Combining N-representability conditions on a budget: 5 electrons in 6 orbitals of H₂B···CH₃···H with C 2.29 Å from B and 1.30 Å from H8

The reacting complex H₂B···CH₃···H, with C 2.29 Å from B and 1.30 Å from H8, in a straight line. Bond lengths in Å: B–H6 1.16. We keep 5 electrons in 6 localized ROHF/def2-SVP orbitals of the doublet, and freeze the other 12. Filled in the mean field: 1 = σ(C–H8), 2 = σ(B–H6). Half filled: 3 = sp(B). Empty: 4 = p(B), 5 = σ*(C–H8), 6 = σ*(B–H6).

H = Σ h_pq E_pq + ½ Σ (pq|rs)(E_pq E_rs − δ_qr E_ps), where E_pq = a_p†a_q + b_p†b_q, and a and b annihilate up and down electrons. Our bounds are for this finite model, defined by these rounded integrals, with h_pq = h_qp, (pq|rs) = (qp|rs) = (rs|pq) and all others zero. Repulsion integrals under 4 were replaced by their mean field. All energies are in millihartree.
h11 = −1651, h22 = −1888, h33 = −1457, h44 = −1402, h55 = −1059, h66 = −1062, h12 = 22, h13 = 66, h15 = −73, h16 = 10, h23 = −38, h25 = −13, h26 = −39, h35 = −11, h36 = −53, h56 = −15
(11|11) = 580, (11|22) = 155, (11|33) = 239, (11|44) = 176, (11|55) = 550, (11|66) = 160, (22|22) = 639, (22|33) = 368, (22|44) = 411, (22|55) = 173, (22|66) = 582, (33|33) = 479, (33|44) = 418, (33|55) = 263, (33|66) = 388, (44|44) = 484, (44|55) = 197, (44|66) = 422, (55|55) = 573, (55|66) = 179, (66|66) = 582
(13|13) = 29, (15|15) = 144, (23|23) = 28, (24|24) = 37, (26|26) = 128, (34|34) = 40, (35|35) = 33, (36|36) = 31, (46|46) = 29
(11|13) = 62, (11|23) = 16, (11|26) = 14, (11|35) = −62, (22|13) = −40, (22|15) = 17, (22|16) = −5, (22|23) = −25, (22|25) = 4, (22|26) = −46, (22|35) = 56, (22|36) = 40, (22|56) = 5, (33|12) = −6, (33|13) = −52, (33|15) = 26, (33|23) = 31, (33|25) = 10, (33|26) = 62, (33|35) = 61, (33|36) = −9, (44|12) = −4, (44|13) = −48, (44|15) = 22, (44|23) = 13, (44|25) = 8, (44|26) = 72, (44|35) = 64, (44|36) = −7, (55|13) = 49, (55|15) = 30, (55|23) = 18, (55|26) = 18, (55|35) = −53, (55|36) = −4, (66|13) = −43, (66|15) = 18, (66|23) = −24, (66|26) = −43, (66|35) = 60, (66|36) = 25
(12|23) = −4, (13|15) = −31, (13|23) = −5, (13|26) = −9, (13|35) = −28, (14|34) = −7, (15|35) = 28, (16|36) = −5, (23|25) = 6, (23|26) = 26, (23|35) = 4, (23|36) = 9, (23|56) = 4, (24|34) = 19, (24|45) = 6, (24|46) = 28, (25|26) = 4, (25|36) = 4, (26|35) = 14, (26|36) = −24, (34|45) = 10, (34|46) = 13, (36|56) = 7, (45|46) = 4

What is the best lower bound on the energy E of the lowest doublet that we can find, if the conditions that we add to P, Q and G may cost 1000 in all? The variational 2-RDM (two-electron reduced density matrix) lower bound, or bootstrap, is a semidefinite program. Its unknowns are the one- and two-body moments (expectation values), and it minimizes ⟨H⟩ under conditions that the true state meets. The moments that it finds, the minimizer, need not be those of any state. They can be taken real, and averaged over spin rotations and the changes of orbitals' signs that leave H unchanged. For an open shell, averaging over rotations makes the program smaller but the bound weaker. We start with the sum rules ⟨N⟩ = 5, ⟨E_pq N⟩ = 5⟨E_pq⟩ and ⟨S²⟩ = ¾, and with ⟨O†O⟩ ≥ 0 for every O that removes two electrons (the P condition), adds two (Q) or moves one (G).

For orbital 1, say, n1 = E11, m1 = 2 − n1, q1 = n1 − 1, S1 is its spin, and z1, s1 and d1 project on zero, single and double occupation. A configuration lists the number of electrons in each orbital. The upper bound comes from a truncated configuration-interaction (CI) trial state, here CI in the configurations 221000, 021020, 201002, 121010, 210200, 201200, 022010, 120020, 202001, 210002, 122000 and 211001, at −5572.608. Its main configurations, with their weights rounded down, are 221000 97.1%, 021020 1.2%, 201002 0.56%, 121010 0.43%, 210200 0.18%, 022010 0.11%. We build several such states with the help of full CI, which is affordable here, and pick one with a small error. Full CI also guides the search, by showing how much is left to gain. Numbers are computed in floating point unless they are called proved. Proved bounds are rounded outwards. Unproved energies and gains can be off by 1 in their last digit, as we round them so that they add up. Working uses the printed numbers, an expectation value given without working uses the unrounded moments, and a 0 may be a small number rounded.

P, Q and G give −5577.482, which leaves a gap of 4.874. We show a few of the moments, rounded, in units of 10⁻⁴. We mostly pick ones that differ a lot from the trial state's, or that a test below depends on.
moment | meaning | trial state | minimizer
n4 | electrons in p(B) | 60 | 334
q3 | excess electrons in sp(B) | −12 | −271
m2n4 | holes in σ(B–H6) times electrons in p(B) | 82 | 259
m2n6 | holes in σ(B–H6) times electrons in σ*(B–H6) | 245 | 337
S4·S5 | spin correlation of p(B) and σ*(C–H8) | 0 | 43
S4·S6 | spin correlation of p(B) and σ*(B–H6) | 0 | 21
E62² | a pair from σ(B–H6) to σ*(B–H6) | −1482 | −1636
Against the trial state, the minimizer changes the terms of H that move no electrons by +8.51. Among the others, it saves most on moving a pair from σ(B–H6) to σ*(B–H6) (−1.98), then a pair from σ(C–H8) to σ*(C–H8) (−1.49), then an electron from σ(C–H8) to sp(B) (−1.45).

Erdahl's T1 condition is ⟨O†O + OO†⟩ ≥ 0 for any sum O of products of three annihilators. The three-body terms cancel. T2 is like T1, but for products of a creator followed by two annihilators. The negative eigenvalues of the whole T1 matrix, over spin orbitals, add up to −843 in those units, with most weight on products of the orbitals 135 (28%), 246 (18%), 145 (12%) and 236 (5%). Those of T2 add up to −3464, led by 1†13 (8%), 5†35 (5%), 1†15 (5%) and 3†26 (4%).

To find the numbered tests, we scan thousands of simple inequalities at the minimizer, and pick a few that it breaks, favouring short ones with a large estimated gain.

(1) An odd number of electrons in σ(B–H6), p(B) and σ*(B–H6) leaves a net spin. With Y = m2 − n4 − n6 + 1 and T = S2 − S4 + S6, Y + 2Tz is odd, so its square is at least 1, and averaging over rotations gives 3Y² + 4T² ≥ 3.
⟨Y²⟩ = ⟨1 + 3 m2 − n4 − n6 + 2 z2 + 2 d4 + 2 d6 − 2 m2n4 − 2 m2n6 + 2 n4n6⟩ = 10000 + 3(218) − 334 − 169 + 2(106) + 2(72) + 2(80) − 2(259) − 2(337) + 2(92) = 9659
⟨T²⟩ = ⟨¾ s2 + ¾ s4 + ¾ s6 − 2 S2·S4 + 2 S2·S6 − 2 S4·S6⟩ = ¾(6) + ¾(190) + ¾(8) − 2(7) + 2(0) − 2(21) = 97
⟨3Y² + 4T² − 3⟩ = 3(9659) + 4(97) − 30000 = −635, which is impossible. The trial state gives 75.

(2) The spin of p(B) can couple to σ*(B–H6) only while that holds one electron, and S4·S6 is −¾ in a singlet and ¼ in a triplet. So S4·S6 ≤ ¼ s6.
⟨¼ s6 − S4·S6⟩ = ¼(8) − 21 = −19, which is impossible. The trial state gives 1.8.

(3) An odd number of electrons in σ(B–H6), p(B) and σ*(B–H6) leaves a net spin. With Y = m2 − n4 − n6 + 1 and T = S2 + S4 − S6, Y + 2Tz is odd, so 3Y² + 4T² ≥ 3.
⟨Y²⟩ = ⟨1 + 3 m2 − n4 − n6 + 2 z2 + 2 d4 + 2 d6 − 2 m2n4 − 2 m2n6 + 2 n4n6⟩ = 10000 + 3(218) − 334 − 169 + 2(106) + 2(72) + 2(80) − 2(259) − 2(337) + 2(92) = 9659
⟨T²⟩ = ⟨¾ s2 + ¾ s4 + ¾ s6 + 2 S2·S4 − 2 S2·S6 − 2 S4·S6⟩ = ¾(6) + ¾(190) + ¾(8) + 2(7) − 2(0) − 2(21) = 125
⟨3Y² + 4T² − 3⟩ = 3(9659) + 4(125) − 30000 = −523, which is impossible. The trial state gives 65.

(4) While p(B) holds one electron, the other orbitals have spin 0 or 1, to make ½ in all. Then S4·S = ½(S² + S4² − (S − S4)²) is ¾ or −¼. So S4·S ≤ ¾ s4.
⟨S4·S⟩ = ⟨¾ s4 + S1·S4 + S2·S4 + S3·S4 + S4·S5 + S4·S6⟩ = ¾(190) + 29 + 7 + 11 + 43 + 21 = 253.5
⟨¾ s4 − S4·S⟩ = ¾(190) − 253.5 = −111, which is impossible. The trial state gives 0.

T2′ extends T2 by letting each of its two squares add its own single annihilators, on any of the same orbitals, to O. Braces limit O to some orbitals. Three sets in braces give the orbitals for each of O's three factors. We can ask that a few orbitals have a positive reduced density matrix, with only the electron numbers and spins that the other orbitals can complete. Its higher moments are new unknowns, shared with any other condition on those orbitals.
A condition's cost is its number of Lagrange multipliers: one for an equation or inequality, and r(r + 1)/2 for each spin block with r rows, which makes 2034 for P, Q and G. Its least eigenvalue is that of its matrix at the current minimizer, in the moments' units, with a row for each distinct product of operators. Its gain is the rise in the bound when we add it and solve again. A density matrix has a row for each allowed state. Higher moments are chosen to make the least eigenvalue as large as possible, even where kept conditions share them.
These are the candidates, each tried on its own. Some come from the tests. The others are of types drawn at random, with any orbitals picked from many choices for a large estimated gain, at this minimizer or at the one with another candidate added.
condition | cost | least eigenvalue | gain
(a) (3) alone | 1 | – | 0.378
(b) (1) alone | 1 | – | 0.423
(c) density matrix of {2,3,6} | 104 | −3.1 | 1.157
(d) T1 on {2,3,4,6} | 220 | −41 | 1.099
(e) density matrices of {1,2,3}, {1,3,4} and {1,3,5} | 312 | −5.1 | 1.169
(f) T2 on {2,3,6} | 423 | −37 | 0.769
(g) T2 on {1,3,5} | 423 | −53 | 0.825
(h) T2′ on {2,3,4,6}†{2}{3,4,6} | 606 | −29 | 0.584

Do the gains add? We try some pairs.
conditions | cost | sum of their gains | gain together
(a) and (b) | 2 | 0.801 | 0.594
(a) and (c) | 105 | 1.535 | 1.276
(a) and (f) | 424 | 1.147 | 0.872
(b) and (c) | 105 | 1.580 | 1.319
(b) and (d) | 221 | 1.522 | 1.099
(b) and (e) | 313 | 1.592 | 1.367
(b) and (h) | 607 | 1.007 | 0.708
(c) and (e) | 416 | 2.326 | 2.286
(c) and (h) | 710 | 1.741 | 1.290
(d) and (g) | 643 | 1.924 | 1.633
(d) and (h) | 826 | 1.683 | 1.299
(f) and (g) | 846 | 1.594 | 1.617
Of these pairs, (c) and (h) overlap most, by 0.451. (f) and (g) help each other most, by 0.023.

These are all the combinations that fit the budget and leave no room for another candidate.
conditions | cost | sum of their gains | gain together
(a), (b), (c), (d) and (e) | 638 | 4.226 | 2.544
(a), (b), (c), (d) and (f) | 749 | 3.826 | 1.636
(a), (b), (c), (d) and (g) | 749 | 3.882 | 2.295
(a), (b), (c), (d) and (h) | 932 | 3.641 | 1.650
(a), (b), (c), (e) and (f) | 841 | 3.896 | 2.342
(a), (b), (c), (e) and (g) | 841 | 3.952 | 2.342
(a), (b), (c), (f) and (g) | 952 | 3.552 | 2.110
(a), (b), (d), (e) and (f) | 957 | 3.838 | 2.339
(a), (b), (d), (e) and (g) | 957 | 3.894 | 1.873
(a), (b), (e) and (h) | 920 | 2.554 | 1.693
We keep (a), (b), (c), (d) and (e). Adding up the separate gains would have made the same choice.

The gap is now 2.330. What is still wrong with the minimizer?
moment | meaning | trial state | minimizer
m1m2 | holes in σ(C–H8) times holes in σ(B–H6) | 0 | 238
m2n4 | holes in σ(B–H6) times electrons in p(B) | 82 | 146
m2n5 | holes in σ(B–H6) times electrons in σ*(C–H8) | 0 | 201
S2·S5 | spin correlation of σ(B–H6) and σ*(C–H8) | 0 | 12
E62² | a pair from σ(B–H6) to σ*(B–H6) | −1482 | −1550
Against the trial state, the minimizer changes the terms of H that move no electrons by +4.17. Among the others, it saves most on moving a pair from σ(B–H6) to σ*(B–H6) (−0.88), then two electrons from σ(B–H6) and sp(B) to σ*(C–H8) and σ*(B–H6) (−0.86), then a pair from σ(C–H8) to σ*(C–H8) (−0.81).

The negative eigenvalues of T1 add up to −415, led by 135 (16%), 116 (9%), 236 (8%) and 156 (7%). Those of T2 add up to −2257, led by 5†16 (5%), 1†25 (5%), 5†35 (4%) and 3†15 (4%).

(5) The spin of σ*(C–H8) can couple to σ(B–H6) only while that holds one electron. So S2·S5 ≤ ¼ s2.
⟨¼ s2 − S2·S5⟩ = ¼(26) − 12 = −5.5, which is impossible. The trial state gives 6.2.

(6) An odd number of electrons in σ(B–H6), sp(B), p(B) and σ*(B–H6) leaves a net spin. With Y = m2 − q3 − n4 − n6 and T = S2 + S3 − S4 + S6, Y + 2Tz is odd, so 3Y² + 4T² ≥ 3.
⟨Y²⟩ = ⟨1 + m2 + n4 + n6 + 2 z2 − s3 + 2 d4 + 2 d6 − 2 m2q3 − 2 m2n4 − 2 m2n6 + 2 q3n4 + 2 q3n6 + 2 n4n6⟩ = 10000 + 203 + 118 + 147 + 2(88) − 9902 + 2(51) + 2(67) − 2(−11) − 2(146) − 2(282) + 2(−75) + 2(−10) + 2(28) = 30
⟨T²⟩ = ⟨¾ s2 + ¾ s3 + ¾ s4 + ¾ s6 + 2 S2·S3 − 2 S2·S4 + 2 S2·S6 − 2 S3·S4 + 2 S3·S6 − 2 S4·S6⟩ = ¾(26) + ¾(9902) + ¾(16) + ¾(14) + 2(−6) − 2(−2) + 2(−1) − 2(4) + 2(−2) − 2(0) = 7446.5
⟨3Y² + 4T² − 3⟩ = 3(30) + 4(7446.5) − 30000 = −124, which is impossible. The trial state gives 0.

Leaving out each addition in turn would lose 0.000, 0.000, 0.671, 0.202 and 0.908. So (3), for one, could now be dropped. For comparison, P, Q and G would leave 2.484 with all of T1 at a cost of 2695, or 1.042 with all of T2′ at a cost of 30201.

For the member of the multiplet with Sz = S, which S₊ annihilates, instead of the average over rotations, P, Q and G alone would cost 5772 and leave an energy gap of 1.956.

For the conditions that we kept, the Lagrange multipliers write H as a constant plus terms with nonnegative expectation values (a sum-of-squares certificate, too long to print). Rounding them and the trial state, checking in exact arithmetic and rounding the result outwards proves −5574.939 ≤ E ≤ −5572.608.
Evaluating the certificate in the trial state shows where the remaining gap is, rounded so as to add up: 0.404 in P, 0.272 in Q, 1.227 in G, 0.056 in the density matrix of {2,3,6}, 0.152 in T1 on {2,3,4,6} and 0.219 in the density matrices of {1,2,3}, {1,3,4} and {1,3,5}. The other conditions have under 0.001 each. Full CI gives −5573.589, so 0.981 of the gap is the trial state's own error.